Building the Kantorovich potential of seven electrons on 8 sites of a triangular lattice

A finite lattice model has seven electrons, at most two per site. Along two unit vectors at 60°, the sites are A (2,0), B (3,0), C (2,1), D (3,1), E (0,2), F (2,2), G (0,3), H (1,3):

    A B
     C D
  E   F
   G H

The Coulomb pair energy 60/r is rounded to w = 60, 35, 30, 23, 20 at squared distances r² = 1, 3, 4, 7, 9. A pair on one site has w = 120. The mean occupations are ρ = A 0.6, B 0.4, C 0.6, D 0.6, E 0.6, F 1.2, G 1.2, H 1.8. A plan is a mixture of configurations (lists of occupied sites) with these means, and V is the least mean repulsion of any plan. No quantum state with these occupations has less.

The pair energies are
    A   B   C   D   E   F   G   H
A 120  60  60  35  30  30  23  23
B     120  60  60  23  35  20  23
C         120  60  35  60  30  35
D             120  23  60  23  30
E                 120  30  60  35
F                     120  35  60
G                         120  60
H                             120

Given any potential u on the sites, call a configuration's repulsion minus its sum of u its net energy. If c is the lowest of the 1016 net energies, averaging gives V ≥ c + Σ u_i ρ_i. Start from the Hartree potential Σ_j w_ij ρ_j, rounded: u = A 276, B 277, C 360, D 320, E 305, F 416, G 384, H 443. The lowest is ADEFGHH, with c = 885 − 276 − 320 − 305 − 416 − 384 − 443 − 443 = −1702, so V ≥ −1702 + 2624.8 = 922.8.

If every lowest configuration has at most k electrons in a set S, but ρ(S) > k, raising u on S by δ gains δ(ρ(S) − k), until a fuller configuration ties. Each step scans many sets for an S with a large gain. It lists the configurations that are lowest, then one that ties with them soonest and its present net energy.
1. S = ABCFG has ρ = 4 but gets 3 from ADEFGHH. BCEFGHH has 4 there, at 934 − 277 − 360 − 305 − 416 − 384 − 443 − 443 = −1694, so δ = 8. Now u = (284, 285, 368, 320, 305, 424, 392, 443), c = −1726, V ≥ 930.8.
2. S = BDFG has ρ = 3.4 but gets 3 from ADEFGHH, BCEFGHH. ABFFGGH has 5 there, at 942 − 284 − 285 − 424 − 424 − 392 − 392 − 443 = −1702, so δ = 24/2 = 12. Now u = (284, 297, 368, 332, 305, 436, 404, 443), c = −1762, V ≥ 935.6.
3. S = AC has ρ = 1.2 but gets 1 from ABFFGGH, ADEFGHH, BCEFGHH. ACDFGHH has 2 there, at 952 − 284 − 368 − 332 − 436 − 404 − 443 − 443 = −1758, so δ = 4. Now u = (288, 297, 372, 332, 305, 436, 404, 443), c = −1766, V ≥ 936.4.
4. S = CDEFG has ρ = 4.2 but gets 4 from ABFFGGH, ACDFGHH, ADEFGHH, BCEFGHH. ACDFGGH has 5 there, at 915 − 288 − 372 − 332 − 436 − 404 − 404 − 443 = −1764, so δ = 2. Now u = (288, 297, 374, 334, 307, 438, 406, 443), c = −1774, V ≥ 936.8.

The lowest configurations can now be mixed into ρ, and such a plan attains the bound:
probability | configuration | repulsion | sum of u
0.4 | ADEFGHH | 885 | 2659
0.2 | ACDFGHH | 952 | 2726
0.2 | BCEFGHH | 934 | 2708
0.2 | BCFFGGH | 1028 | 2802
Hence V = 0.4·885 + 0.2·952 + 0.2·934 + 0.2·1028 = 936.8, which is 375.52 below the mean field, ½Σ_ij w_ij ρ_i ρ_j = 1312.32. Relative to that 375.52, the gap was 3.7% initially, 1.6% after step 1, 0.32% after step 2 and 0.11% after step 3.

Other starting points would have given:
trial potential | u, rounded | lowest | V ≥ | gap
zero | 0, 0, 0, 0, 0, 0, 0, 0 | ABDEFGH | 778 | 42%
the Fermi–Amaldi potential, 6/7 of Σ_j w_ij ρ_j | 237, 238, 309, 275, 261, 357, 329, 380 | ADEFGHH | 917.6 | 5.1%
the potential of ρ less the one unit of charge nearest the site (its own first) | 180, 193, 264, 224, 209, 296, 264, 323 | BCEFGHH | 918.8 | 4.8%